Ground-state bootstrap of a double well coupled to two harmonic modes

On the whole of ℝ³, with ħ = 1, H = ½(p_x² + p_y² + p_z²) + V and
  V = 0.25(x² − 3)² + y² + 0.25x²y² + 2(z − y)².
Bound the ground energy E₀ on both sides.

Bounds, including derived ones, are rounded outwards (lower ones down, upper ones up). Widths and growth factors come from the printed numbers.

Expanded, V = 0.25x⁴ + 0.25x²y² − 1.5x² + 3y² − 4yz + 2z² + 2.25. The ground state is invariant under x → −x and (y, z) → (−y, −z). The partial derivatives of V are
  V_x = x³ + 0.5xy² − 3x
  V_y = 0.5x²y + 6y − 4z
  V_z = −4y + 4z
Stationarity, ⟨[H, O]⟩ = 0, gives
  O = xp_x: ⟨p_x²⟩ = ⟨x⁴⟩ + 0.5⟨x²y²⟩ − 3⟨x²⟩
  O = yp_y: ⟨p_y²⟩ = 0.5⟨x²y²⟩ + 6⟨y²⟩ − 4⟨yz⟩
  O = zp_z: ⟨p_z²⟩ = −4⟨yz⟩ + 4⟨z²⟩
  O = yp_z − zp_y: −0.5⟨x²yz⟩ − 4⟨y²⟩ − 2⟨yz⟩ + 4⟨z²⟩ = 0
So E₀ = ⟨ε⟩, with ε = 0.75x⁴ + 0.75x²y² − 3x² + 6y² − 8yz + 4z² + 2.25.

Every state has ⟨O†O⟩ ≥ 0, and the ground state also has ⟨O†[H, O]⟩ ≥ 0, as O cannot lower its energy. For O = ∂_x + W, with a polynomial W, these are ⟨P⟩ ≥ 0 and ⟨N⟩ ≥ 0, where
  P = xV_x + W² − W_x, N = ½V_xx − 2WV_x + 0.5|∇W|², and likewise in the other variables.

From below:
  O = ∂_x + 0.2x: P₁ = x⁴ + 0.5x²y² − 2.96x² − 0.2
  O = ∂_y + 2.2y − z: P₂ = 0.5x²y² + 10.84y² − 8.4yz + z² − 2.2
  O = ∂_z − y + 1.7z: P₃ = y² − 7.4yz + 6.89z² − 1.7
  ε − 0.5P₁ − 0.5P₂ − 0.5P₃ = 0.25x⁴ + 0.25x²y² − 1.52x² + 0.08y² − 0.1yz + 0.055z² + 4.3
This equals 1.95 + 0.25x²y² + Σ vᵀGv, where the positive pivots of G's Gaussian elimination show that it is a sum of squares:
  v = (x², 1), G = [0.25, −0.76; −0.76, 2.35], pivots ≈ 0.25, 0.040
  v = (z, y), G = [0.055, −0.05; −0.05, 0.08], pivots ≈ 0.055, 0.035
Hence E₀ ≥ 1.95.

Give weight 1 to x and y and weight 2 to z and each momentum. Both conditions, for all O up to a total weight, and stationarity, for products of two such O, form a semidefinite program in the moments. Its least and greatest ⟨H⟩ bound E₀, and its duals are checked exactly. The width between the bounds is relative to the zero-point energy, E₀ − min V ≈ 3.21.

constraints | free moments | lower | upper | width | seconds
⟨V⟩ with position moments only | 7 | 0 | none | — | 0.08
weight 2, without ⟨O†[H, O]⟩ ≥ 0 | 7 | 2.01 | none | — | 0.1
weight 2 (10 operators) | 7 | 2.01 | 3.75 | 0.54 | 0.2
weight 3 (22 operators) | 20 | 3.08 | 3.70 | 0.19 | 0.3
weight 4 (49 operators) | 38 | 3.2083 | 3.271 | 0.020 | 0.8
weight 5 (91 operators) | 81 | 3.21140 | 3.225 | 0.0042 | 6
weight 6 (168 operators) | 131 | 3.2115430 | 3.211567 | 7.5×10⁻⁶ | 55
weight 7 (280 operators) | 237 | 3.21154425 | 3.21154427 | 6.2×10⁻⁹ | 520

Trial states give E₀ ≤ 3.42 (Hartree product) and E₀ ≤ 3.21154487 (34 oscillator states a variable). The bootstrap's upper bound passes the first at weight 4.

With constraints left out at weight 5, each bound's distance from the opposite end of the best interval, [3.21154425, 3.21154427], grows by the factor in brackets:

restriction | lower | upper
no product of two momenta | 3.2028 (×61) | 3.32 (×8.1)
no O above weight 2 mixes three variables | 3.21125 (×2.0) | 3.245 (×2.5)
⟨O†O⟩ only to weight 4 | 3.21100 (×3.8) | 3.251 (×2.9)
no O of weight 5 acts on x | 3.2083 (×22) | 3.270 (×4.3)
no O of weight 5 acts on z | 3.21122 (×2.2) | 3.253 (×3.1)

The same constraints bound other means. The further columns are uncertified.

mean of | certified at weight 5 | a loose optimum at weight 2, without ⟨O†[H, O]⟩ ≥ 0 | Hartree product state
x² | [2.190, 2.237] | 3.03 | 2.23
y² | [0.25257, 0.25350] | 0.31 | 0.19
z² | [0.35551, 0.35617] | 0.39 | 0.25
x²y² | [0.529, 0.540] | 0 within 10⁻⁴ | 0.42
yz | [0.13494, 0.13570] | 0.18 | 0 within 10⁻⁴
x²z² | [0.765, 0.782] | not fixed | 0.56
x⁴ | [7.03, 7.23] | 9.16 | 7.24
p_x² | [0.727, 0.790] | 0.083 | 0.75

The covariance of x² and y² is in [−0.039, −0.013], so they are anticorrelated. The variance of x is at least 2.19, so the dipole sum rule makes its polarizability at least 4 × 2.19² ≥ 19.184. The harmonic approximation min V + ½Σω, with min V ≈ 0 and ω ≈ 1.18, 2.45, 3.18, gives 3.405, which is provably too high.